Frustrating spins 1/2 on an elongated triangular bipyramid

All 8 sites have spin s = 1/2. H = Σ J Sᵢ·Sⱼ over 15 bonds:
J = 1 on 1–2, 2–3, 2–7, 4–5, 5–6, 5–8
J = −1 on 1–7, 3–6, 4–8
J = x on 1–3, 1–4, 2–5, 3–7, 4–6, 6–8
As x rises from 0, bound the first point x* at which the ground state's total spin changes.

Bounds are rounded outwards (lower ones down, upper ones up), and the intercepts and slopes of the states' lines are rounded up. Percentages come from the printed bounds.

Write H = A + xB. For x ≤ 0, Lieb–Mattis applies to the sublattices {1,3,4,6,7,8} and {2,5}, of spins 6×1/2 = 3 and 2×1/2 = 1, so S = 2. Let E be the lowest energy with S = 2, and F that of the other 4 sectors. Certified diagonalization (<0.1 s) gives, at x = 0:
S | multiplets | energy ≥ | slope ⟨B⟩ ≤
0 | 14 | −2.859 | 0.157
1 | 28 | −3.053 | 0.360
2 | 20 | −3.198 | 1.253
3 | 7 | −1.251 | 1.501
4 | 1 | 0.749 | 1.501

Split B into solvable pieces, with S(…) summing spins:
  S₃·S(1,7) ≥ −(1/2)×(1 + 1) = −1; likewise S₆·S(4,8)
  S₁·S₄ ≥ −(1/2)×(1/2 + 1) = −0.75
  S₂·S₅ ≥ −(1/2)×(1/2 + 1) = −0.75
So B ≥ −2×1 − 0.75 − 0.75 = −3.5. By Weyl, F ≥ −3.053 − 3.5x while E's state at x = 0 gives E ≤ −3.197 + 1.253x, so x* ≥ 0.144/4.753 ≥ 0.0302.

E and F are concave, so they lie above their chords and below their states' lines ⟨A⟩ + x⟨B⟩. The spin holds while one of E's lines is under F's chords, and has changed once one of F's lines is under E's chords. A coarse scan first finds the spin changed at x = 0.5, so start there.
x = 0.5: E ≥ −2.637 with line −3.088 + 0.906x, and F ≥ −3.211 (S = 0) with line −2.336 − 1.747x.
  −3.197 + 1.253x minus F's chord is −0.144 at 0 and 0.6405 at 0.5, so x* ≥ 0.5×0.144/0.7845 ≥ 0.091.
  S = 1's line from x = 0, −3.052 + 0.36x, minus E's chord is 0.146 at 0 and −0.235 at 0.5, so x* ≤ 0.5×0.146/0.381 ≤ 0.192.
x = 0.15: E ≥ −3.014 with line −3.193 + 1.197x, and F ≥ −3.017 (S = 1) with line −3.033 + 0.115x.
  −3.193 + 1.197x minus F's chord is −0.14 at 0 and 0.00355 at 0.15, so x* ≥ 0.15×0.14/0.14355 ≥ 0.1462.
  −3.033 + 0.115x minus E's chord is 0.165 at 0 and −0.00175 at 0.15, so x* ≤ 0.15×0.165/0.16675 ≤ 0.1485.
x = 0.147: E ≥ −3.0175 with line −3.1934 + 1.1976x, and F ≥ −3.017 (S = 1) with line −3.0345 + 0.1199x.
  [0, 0.147] is safe: at worst, at 0.147, −3.0173 < −3.0170.
  −3.1934 + 1.1976x minus F's chord is −0.0003528 at 0.147 and 0.00324 at 0.15, so x* ≥ 0.147 + 0.003×0.0003528/0.0035928 ≥ 0.1472.
  −3.0345 + 0.1199x minus E's chord is 0.0006253 at 0.147 and −0.002515 at 0.15, so x* ≤ 0.147 + 0.003×0.0006253/0.0031403 ≤ 0.1476.

So 0.1472 ≤ x* ≤ 0.1476. The width is 0.27% of the lower end, and Weyl's bound reached 21% of that end. To first order in x, S = 1 would cross at (−3.053 + 3.198)/(1.253 − 0.36) ≈ 0.162. Classical spins start to cant near 0.112. Further diagonalization finds a ground state with S = 1 at x = 0.148; S = 0 at x = 0.5, 1, 1.5, 2, 3, 5 and 10.